Ising model on the triangular lattice, with J₁, J₃, W and h

The infinite triangular lattice consists of the integer points (x, y), with metric R² = x² + xy + y². Each site has a spin σ = ±1, and H = Σ J σᵢσⱼ + Σ W σᵢσⱼσₖ − Σ h σᵢ, counting each pair once, with couplings labelled by symmetry class. W acts on every image of the equilateral triangle (0,0), (1,0), (0,1) (2 per site).

class | R² | example | pairs per site
1 | 1 | (0,0) to (1,0) | 3
3 | 4 | (0,0) to (2,0) | 3

Bound the ground-state energy per site, E₀, for (J₁, J₃, W, h) = (4, 1, −2, 1), (3, −2, 1, 7), (6, −4, −3, 1), (4, 1, 2, 1) and (−3, 2, 1, 3).

With spatial averages M = ⟨σ⟩, C = ⟨σᵢσⱼ⟩ and T = ⟨σᵢσⱼσₖ⟩, the energy per site is E = 3J₁C₁ + 3J₃C₃ + 2WT − hM. An inequality that holds in every state of a small cluster can be averaged over all the cluster's symmetry images. That makes it a linear constraint on these moments in any configuration, periodic or not. Below, a, b, c, … are the values on a cluster's sites, in order, and brackets give the classes of their pairs. Each step adds a constraint that the last optimum violates, and minimizes E again. The steps were picked from a wider search, with the final certificate known.

For (4, 1, −2, 1), E = −M + 12C₁ + 3C₃ − 4T. Term by term, E ≥ −20 at the moments (M, C₁, C₃, T) = (1, −1, −1, 1).
On the pair a (0,0), b (1,0) [in class 1], L₁ = ⟨(1−a)(1−b)⟩ = 1 − 2M + C₁ ≥ 0. It was −2 at the last optimum; now linear programming gives E ≥ −19 at (0, −1, −1, 1).
On the equilateral triangle a (0,0), b (1,0), c (0,1) [all pairs in class 1], ⟨(a+b+c)²⟩ = 3 + 6C₁ ≥ 1, as the sum is odd, so L₂ = 1 + 3C₁ ≥ 0. It was −2; now E ≥ −34/3 at (1/3, −1/3, −1, 1).
On (0,0), (2,0), (0,2) [all pairs in class 3], (a+b+c)² ≥ 1 gives L₃ = 1 + 3C₃ ≥ 0. It was −2; now E ≥ −28/3 at (1/3, −1/3, −1/3, 1).
On (0,0), (1,0), (0,1) [all pairs in class 1; abc in T], L₄ = ⟨(1−a)(1−b)(1−c)⟩ = 1 − 3M + 3C₁ − T ≥ 0. It was −2; now E ≥ −26/3 at (−1/3, −1/3, −1/3, 1).
The certificate is E + 26/3 = (11/3)L₂ + L₃ + (1/3)L₄ + (11/3)(1 − T), in which no term is negative. From above, a search of periodic cells suggests σ = +1 only where x − y ≡ 0 mod 3 (3-site √3×√3 cell). Per cell 6 of 9 and 6 of 9 pairs are antiparallel, which matches the optimum, so E₀ = −26/3.
Relative to the ordering energy (a uniformly random configuration’s energy minus this one’s), 26/3, the gap went 131%, 119%, 31%, 7.7%, 0, and dropping one constraint reopens it to 85% (L₂), 23% (L₃) or 7.7% (L₄). For general couplings the multipliers are (3J₁ − h)/3 on L₂, J₃ on L₃, h/3 on L₄ and (−6W − h)/3 on (1 − T). Varying h alone, the proof holds for 0 ≤ h ≤ 12. Above 12 the structure is beaten by σ = −1 only where x − y ≡ 0 mod 3 (3-site √3×√3 cell), with moments (1/3, −1/3, −1/3, −1).

For (3, −2, 1, 7), E = −7M + 9C₁ − 6C₃ + 2T. With L₁ to L₄, E ≥ −40/3 at (1/3, −1/3, 1, −1).
On a (1,−1), b (0,0), c (1,0), d (2,0), e (0,1) [ab, ac, bc, be, cd, ce in class 1; ad, ae, de in a further class 2, with R² = 3; bd in 3], ⟨(2a+3b+2c−d+2e−3)²⟩ = 31 − 48M + 48C₁ − 6C₃ ≥ 1, so L₅ = 5 − 8M + 8C₁ − C₃ ≥ 0. It was −4/3; now E ≥ −73/6 at (1/6, −1/3, 1, −1).
On the sites of L₄, L₆ = ⟨(1+a)(1+b)(1+c)⟩ = 1 + 3M + 3C₁ + T ≥ 0. It was −1/2; now E ≥ −12 at (1/4, −1/4, 1, −1).
On a (0,0), b (1,0), c (2,0), d (0,1), e (1,1), add these lines, whose means follow the arrows:
  b → M
  ad + ce + de → 3C₁
  −2ac → −2C₃
  abd + bce + bde → 3T
Over 2⁵ states the least sum is −3, so L₇ = 3 + M + 3C₁ − 2C₃ + 3T ≥ 0. It was −5/2; now E ≥ −21/2 at (1/2, 0, 1, −1/2).
The certificate is E + 21/2 = (2/3)L₁ + (19/24)L₅ + (2/3)L₇ + (31/8)(1 − C₃). Take σ = −1 only at (0,0), with periods (2,0), (0,2) (4-site 2×2 cell). Per cell 6 of 12 and 0 of 12 pairs are antiparallel, which matches the optimum, so E₀ = −21/2.
Relative to the ordering energy, 21/2, the gap went 27%, 16%, 14%, 0, and dropping one constraint reopens it to 2.4% (L₁) or 14% (L₇). Dropping just L₅ costs nothing. As M = 1/2 − L₁ + (1/8)L₅ − (1/8)(1 − C₃), any configuration within ε of E₀ has 1/2 − (3/2)ε ≤ M ≤ 1/2 + (3/19)ε.

For (6, −4, −3, 1), E = −M + 18C₁ − 12C₃ − 6T. With L₁ to L₇, E ≥ −71/3 at (−1/3, −1/3, 1, 1).
On the sites of L₅, ⟨(2a+3b+2c−d+2e+3)²⟩ = 31 + 48M + 48C₁ − 6C₃ ≥ 1, so L₈ = 5 + 8M + 8C₁ − C₃ ≥ 0. It was −4/3; now E ≥ −89/4 at (−1/4, −1/4, 1, 1).
On the sites of L₇, add:
  −b → −M
  ad + ce + de → 3C₁
  −2ac → −2C₃
  −(abd + bce + bde) → −3T
Over 2⁵ states the least sum is −3, so L₉ = 3 − M + 3C₁ − 2C₃ − 3T ≥ 0. It was −5/2; now E ≥ −18 at (0, −1/3, 1, 0).
The certificate is E + 18 = (7/2)L₂ + (3/8)L₆ + (17/8)L₉ + (31/4)(1 − C₃). Take σ = −1 only where y ≡ 0 mod 2 (2-site cell). Per cell 4 of 6 and 0 of 6 pairs are antiparallel, which matches the optimum, so E₀ = −18.
Relative to the ordering energy, 18, the gap went 31%, 24%, 0, and dropping one constraint reopens it to 0.93% (L₆) or 24% (L₉). Dropping just L₂ costs nothing. The simpler choice of σ = +1 everywhere has moments (1, 1, 1, 1), so the certificate's nonzero terms are L₂ = 4 and L₆ = 8, and it lies (7/2)·4 + (3/8)·8 = 17 above the lower bound.

For (4, 1, 2, 1), E = −M + 12C₁ + 3C₃ + 4T. With L₁ to L₉, E ≥ −28/3 at (1/3, −1/3, −1/3, −1).
The certificate is E + 28/3 = (1/2)L₁ + (23/6)L₂ + L₃ + 4(1 + T). Take σ = −1 only where x − y ≡ 0 mod 3 (3-site √3×√3 cell). Per cell 6 of 9 and 6 of 9 pairs are antiparallel, which matches the optimum, so E₀ = −28/3.
Relative to the ordering energy, 28/3, dropping one constraint reopens the gap to 21% (L₃). Dropping just L₁ or L₂ costs nothing. For general couplings the multipliers are h/2 on L₁, (6J₁ − h)/6 on L₂, J₃ on L₃ and 2W on (1 + T). Varying W alone, the proof holds for W ≥ 0.

For (−3, 2, 1, 3), E = −3M − 9C₁ + 6C₃ + 2T. With L₁ to L₉, E ≥ −16 at (1, 1, −1/3, −1).
On (0,0), (2,0) [in class 3], L₁₀ = ⟨(1−a)(1−b)⟩ = 1 − 2M + C₃ ≥ 0. It was −4/3; now E ≥ −14 at (1/3, 1, −1/3, −1).
On (0,0), (1,0), (2,0) [ab, bc in 1; ac in 3], (a−b+c)² ≥ 1 gives L₁₁ = 1 − 2C₁ + C₃ ≥ 0. It was −4/3; now E ≥ −8 at (1, 1, 1, −1).
On (0,0), (1,0), (0,1), add:
  −(a + b + c) → −3M
  −(ab + ac + bc) → −3C₁
  3abc → 3T
Over 2³ states the least sum is −3, so L₁₂ = 1 − M − C₁ + T ≥ 0. It was −2; now E ≥ −20/3 at (1/3, 1/3, −1/3, −1/3).
On the sites of L₇, add:
  −(a + b + c) → −3M
  −(ab + ad + bc + ce + de) → −5C₁
  2ac → 2C₃
  abd + bce + bde → 3T
Over 2⁵ states the least sum is −3, so L₁₃ = 3 − 3M − 5C₁ + 2C₃ + 3T ≥ 0. It was −4/3; now E ≥ −52/9 at (1/3, 1/3, −1/3, 1/9).
On a (0,0), b (1,0), c (2,0), d (0,1), e (0,2), add:
  b + d − a − 2(c + e) → −3M
  −(ab + ad + bd) − 2(bc + de) → −7C₁
  2(ac + ae + ce) → 6C₃
  −abd → −T
Over 2⁵ states the least sum is −5, so L₁₄ = 5 − 3M − 7C₁ + 6C₃ − T ≥ 0. It was −4/9; now E ≥ −17/3 at (2/9, 1/3, −1/3, 0).
On a (0,0), b (1,0), c (2,0), d (0,1), e (1,1), f (2,1), g (0,2), k (1,2), l (2,2), add:
  −2(a + l) − 4(c + g) → −12M
  2(bd + fk) − (ce + eg) − 3(ab + ad + bc + cf + dg + fl + gk + kl) − 4(be + de + ef + ek) → −38C₁
  5(ac + ag + cg + cl + gl) + 3(bk + df) → 31C₃
  3(bf + dk) − (ae + bg + cd + ck + el + fg) → 0, in class 2
  2(bce + cef + deg + egk) − (abd + fkl) → 6T
Over 2⁹ states the least sum is −25, so L₁₅ = 25 − 12M − 38C₁ + 31C₃ + 6T ≥ 0. It was −2/3; now E ≥ −106/19 at (5/19, 7/19, −5/19, 1/19).
The certificate is E + 106/19 = (29/38)L₁₁ + (8/19)L₁₃ + (1/19)L₁₄ + (5/38)L₁₅. Take σ = −1 only where 2x − 3y ≡ 0, 1, 3, 5, 6, 8, 17 mod 19 (19-site √19×√19 cell). Per cell 18 of 57 and 36 of 57 pairs are antiparallel, which matches the optimum, so E₀ = −106/19.
Relative to the ordering energy, 106/19, the gap went 187%, 151%, 43%, 19%, 3.6%, 1.6%, 0, and dropping one constraint reopens it to 10% (L₁₁), 7.5% (L₁₃), 0.38% (L₁₄) or 1.6% (L₁₅). As T = 1/19 − (13/38)L₁₁ + (1/19)L₁₃ − (7/19)L₁₄ + (3/38)L₁₅, any configuration within ε of E₀ has 1/19 − 7ε ≤ T ≤ 1/19 + (3/5)ε.

The searches whose results were kept took 0.9 s.